11 + 5 unequal charges on the sphere S² with the Coulomb repulsion 1/r

16 classical particles lie on the unit sphere in ℝ³: 11 of kind A with charge q = 1 and 5 of kind B with charge q = 10. A pair at chord distance r has the energy qq′ times 1/r. Enclose the lowest total energy E₀.

Bounds are rounded outwards (lower ones down, upper ones up). Unless stated otherwise, gaps come from the printed bounds.

With t = x·y = 1 − r²/2, two unit charges have f(t) = 1/(2 − 2t)^(1/2). The zonal polynomials of S² are P₁ = t, P₂ = (3t² − 1)/2, P₃ = (5t³ − 3t)/2, P₄ = (35t⁴ − 30t² + 3)/8, … By the addition theorem, Σ_ij z_i z_j P_k(t_ij) ≥ 0 for any weights z.

First take z = q. Then any h = Σ c_k P_k ≤ f with c₁, c₂, … ≥ 0 gives E₀ ≥ [3721c₀ − 511h(1)]/2, as Σq = 61 and Σq² = 511. That is the Delsarte–Yudin problem for M = 3721/511 ≈ 7.282 equal particles. If their low multipoles vanished, a particle's partners would have Σ t^j = M⟨t^j⟩ − 1, with the uniform average ⟨t^j⟩, that is −1, 1.4273, −1, 0.4564, … The best h of degree m touches f at the nodes t of their Gauss or Radau rule, with weights w, and proves 255.5 Σ w f. The table uses the unrounded t and w.
m | t (w) | f(t) | lower bound
1 | −0.159 (6.28) | 0.6568 | 1054.1
2 | −1 (1.4), 0.081 (4.89) | 0.5000, 0.7376 | 1099.1
3 | −0.777 (2.17), 0.168 (4.11) | 0.5304, 0.7750 | 1108.1

A single h touches f at the same t for all pairs, whatever their charges. Instead give pairs of the kinds a and b their own h_ab = c_ab + Σ G_k[a, b] P_k ≤ f. If the matrices G_k are positive semidefinite, each multipole term T_k = ½ Σ_ij q_i q_j G_k[a_i, a_j] P_k(t_ij) is nonnegative, and E is a constant plus Σ_pairs qq′(f − h_ab) + Σ T_k. A certificate of degree 4, checked in interval arithmetic, is
h_AA = 0.8409 + 0.661 P₁ + 0.488 P₂ + 0.367 P₃ + 0.199 P₄
h_AB = 0.8249 + 0.51 P₁ + 0.264 P₂ + 0.103 P₃ + 0.019 P₄
h_BB = 0.7778 + 0.394 P₁ + 0.143 P₂ + 0.029 P₃ + 0.002 P₄
The G_k pass an exact positivity test, with determinants 0.00033, 8.8×10⁻⁵, 3.4×10⁻⁵, 3.7×10⁻⁵. The constant is qq′c_ab for each pair, less ½q² Σ_k G_k[a, a] for each particle:
E₀ ≥ 55 × 0.8409 + 550 × 0.8249 + 1000 × 0.7778 − 5.5 × 1.715 − 250 × 0.568 = 1126.312.

Semidefinite programs give the best certificates. The middle columns are the dual optimum's nearest shell with at least 0.05 partners, as t (partners), and are uncertified.
degree | A around A | A around B | B around B | lower bound | seconds
1 | 0.103 (10) | −0.051 (11) | −0.232 (4) | 1057.3 | 0.06
2 | 0.464 (9.35) | 0.245 (7.8) | −0.055 (3.34) | 1106.4 | 0.08
4 | 0.779 (4.94) | 0.401 (5.98) | −0.034 (3.21) | 1126.63 | 0.1
5 | 0.804 (3.65) | 0.438 (5.94) | −0.038 (3.12) | 1128.62 | 0.2
6 | 0.824 (2.51) | 0.481 (5.72) | −0.046 (2.97) | 1130.47 | 0.2
10 | 0.834 (1.57) | 0.515 (5.48) | −0.031 (2.43) | 1131.704 | 0.3
18 | 0.833 (1.58) | 0.515 (5.47) | −0.032 (2.43) | 1131.706 | 0.7

The best of 800 numerical descents (point group C2v) has its nearest pairs in these ranges (up to four in a row).
pairs | t (partners) | energy of all such pairs
A around A | 0.88 to 0.84 (1.82), 0.54 (0.36), 0.43 to 0.42 (0.73), 0.04 to 0.004 (1.09) | 47.794
A around B | 0.56 to 0.46 (4.8), 0.4 (0.4), 0.11 (0.8), 0.004 to −0.002 (1.2) | 436.171
B around B | 0.002 to −0.004 (2.4), −0.4 (0.8), −0.68 (0.4), −1 (0.4) | 648.331
So 1131.706 ≤ E₀ ≤ 1132.296. Relative to the correlation energy (the 472.7 saved over random positions), the gap is 5.1% with a single h of degree 3, and with matrices 16% at degree 1, 5.5% at 2, 1.2% at 4, 0.78% at 5, 0.39% at 6, 0.13% at 10 and 0.12% at 18.

From unrounded values, the last gap comes from f − h on AB pairs (26%), f − h on BB pairs (11%), T₂ (11%), f − h on AA pairs (9%) and other terms, each no larger (43% in all). In the degree-18 certificate, the top eigenvectors of G₁, G₂, …, times the charges, weight a B 7.18, 4.85, 2.45, 0.47, −0.94, −1.62, −1.31, −0.15 times as much as an A, against the charge ratio 10.